The Neumann gap of a polyomino of 20 squares

· · A B · · ·
· · · C D E ·
· · · F G H ·
· I J K · L M
N O · P · · ·
Q R · S · · ·
· T · · · · ·

With ∂ψ/∂n = 0 on the boundary of these 20 unit squares, the continuum −∇² has λ₁ = 0. Bound λ₂. Refine the bounds with high-order elements.

Bounds are rounded outwards (lower ones down, upper ones up). Widths come from the printed bounds.

Let m be the mean of ψ on a square. Over adjacent pairs, Σ(m − m′)² ≤ ∫|∇ψ|², and the variance within the squares is at most ∫|∇ψ|²/π². Adding the variances between and within them gives 1/λ₂ ≤ 1/a + 1/π², where a is the gap of the squares' graph Laplacian.

Dropping DG, EH and QR leaves a tree. Join every pair of squares by its path. By Cauchy–Schwarz, 20/a is at most the largest total length of the paths through one link.

link | smaller side | sizes | each side's summed distances to it | total length
FK | ABCDEFGHLM | 10, 10 | 21, 27 | 10×10 + 10×21 + 10×27 = 580
JK | IJNOQRT | 7, 13 | 17, 34 | 7×13 + 13×17 + 7×34 = 550
IJ | INOQRT | 6, 14 | 11, 47 | 6×14 + 14×11 + 6×47 = 520
IO | NOQRT | 5, 15 | 6, 61 | 5×15 + 15×6 + 5×61 = 470
CF | ABCDE | 5, 15 | 6, 47 | 5×15 + 15×6 + 5×47 = 400
FG | GHLM | 4, 16 | 6, 48 | 4×16 + 16×6 + 4×48 = 352
GH | HLM | 3, 17 | 3, 64 | 3×17 + 17×3 + 3×64 = 294
HL | LM | 2, 18 | 1, 81 | 2×18 + 18×1 + 2×81 = 216
NO | NQ | 2, 18 | 1, 79 | 2×18 + 18×1 + 2×79 = 212
OR | RT | 2, 18 | 1, 79 | 2×18 + 18×1 + 2×79 = 212
BC | AB | 2, 18 | 1, 65 | 2×18 + 18×1 + 2×65 = 184
CD | DE | 2, 18 | 1, 65 | 2×18 + 18×1 + 2×65 = 184
KP | PS | 2, 18 | 1, 55 | 2×18 + 18×1 + 2×55 = 164
LM | M | 1, 19 | 0, 99 | 19 + 99 = 118
NQ | Q | 1, 19 | 0, 97 | 19 + 97 = 116
RT | T | 1, 19 | 0, 97 | 19 + 97 = 116
AB | A | 1, 19 | 0, 83 | 19 + 83 = 102
DE | E | 1, 19 | 0, 83 | 19 + 83 = 102
PS | S | 1, 19 | 0, 73 | 19 + 73 = 92

So a ≥ 1/29 and λ₂ ≥ 0.0343. The full Laplacian has the diagonal (1, 2, 3, 3, 2, 3, 3, 3, 2, 2, 3, 2, 1, 2, 3, 2, 2, 3, 1, 1). With 0.0559 taken off it, the pivots are 0.944, 0.885, 1.81, 2.39, 1.53, 2.23, 1.66, 1.16, 1.94, 1.43, 1.34, 0.922, −0.140, 1.94, 1.75, 2.08, 1.28, 1.06, 0.463, 0.00068. Only M's is negative, so a > 0.0559 and λ₂ ≥ 0.0555. From above, try a bilinear ψ with these corner values:

  ·   · −13 −13 −13   ·   ·   ·
  ·   · −13 −12 −12 −12 −13   ·
  ·   ·   ·  −9 −10 −12 −13   ·
  ·  13   9   0  −6 −13 −14 −15
 20  17  12   2   0 −15 −15 −15
 20  20  19   1   1   ·   ·   ·
 21  22  22   1   1   ·   ·   ·
  ·  23  23   ·   ·   ·   ·   ·

Summed from A to T, ∫|∇ψ|² = (4 + 6 + 40 + 16 + 6 + 352 + 160 + 12 + 196 + 580 + 208 + 16 + 4 + 36 + 220 + 10 + 16 + 40 + 0 + 6)/6 = 964/3, ∫ψ² = (5854 + 5628 + 4180 + 4768 + 5628 + 1576 + 3856 + 6090 + 5950 + 1480 + 136 + 7318 + 7834 + 13356 + 10510 + 40 + 15508 + 15520 + 36 + 18228)/36 = 33374/9 and ∫ψ = 5/4. Without its mean, ψ gives λ₂ ≤ 0.0867. On triangles of diameter h, Crouzeix–Raviart elements with Liu's correction, and conforming linear ones, give these lower and upper bounds:

h | edges | lower | upper | width/upper | time
1 | 138 | 0.0648 | 0.0877 | 26% | 20 ms
1/2 | 516 | 0.0703 | 0.0795 | 12% | 30 ms
1/4 | 1992 | 0.0728 | 0.0765 | 4.8% | 70 ms
1/8 | 7824 | 0.0738 | 0.0754 | 2.1% | 0.4 s (also bounding λ₃ to λ₆)

The finest mesh also proves λ₃ ≥ ρ = 0.244. For a normalized trial state u of energy Λ < ρ and a field σ with div σ = −Λu and σ·n = 0 on the walls, let η² = ∫|σ − ∇u|². Lehmann–Goerisch gives 1/λ₂ ≤ 1/Λ + ρη²/(Λ²(ρ − Λ)).

degree | triangles | η² | lower | upper Λ | width/upper | time
2 | 80 | 0.0029 | 0.0725 | 0.0766 | 5.4% | 20 ms
3 | 320, graded | 3.64×10⁻⁵ | 0.074546 | 0.0745992 | 0.071% | 50 ms
4 | 560, graded | 9.8×10⁻⁷ | 0.0745722 | 0.0745737 | 0.0020% | 0.1 s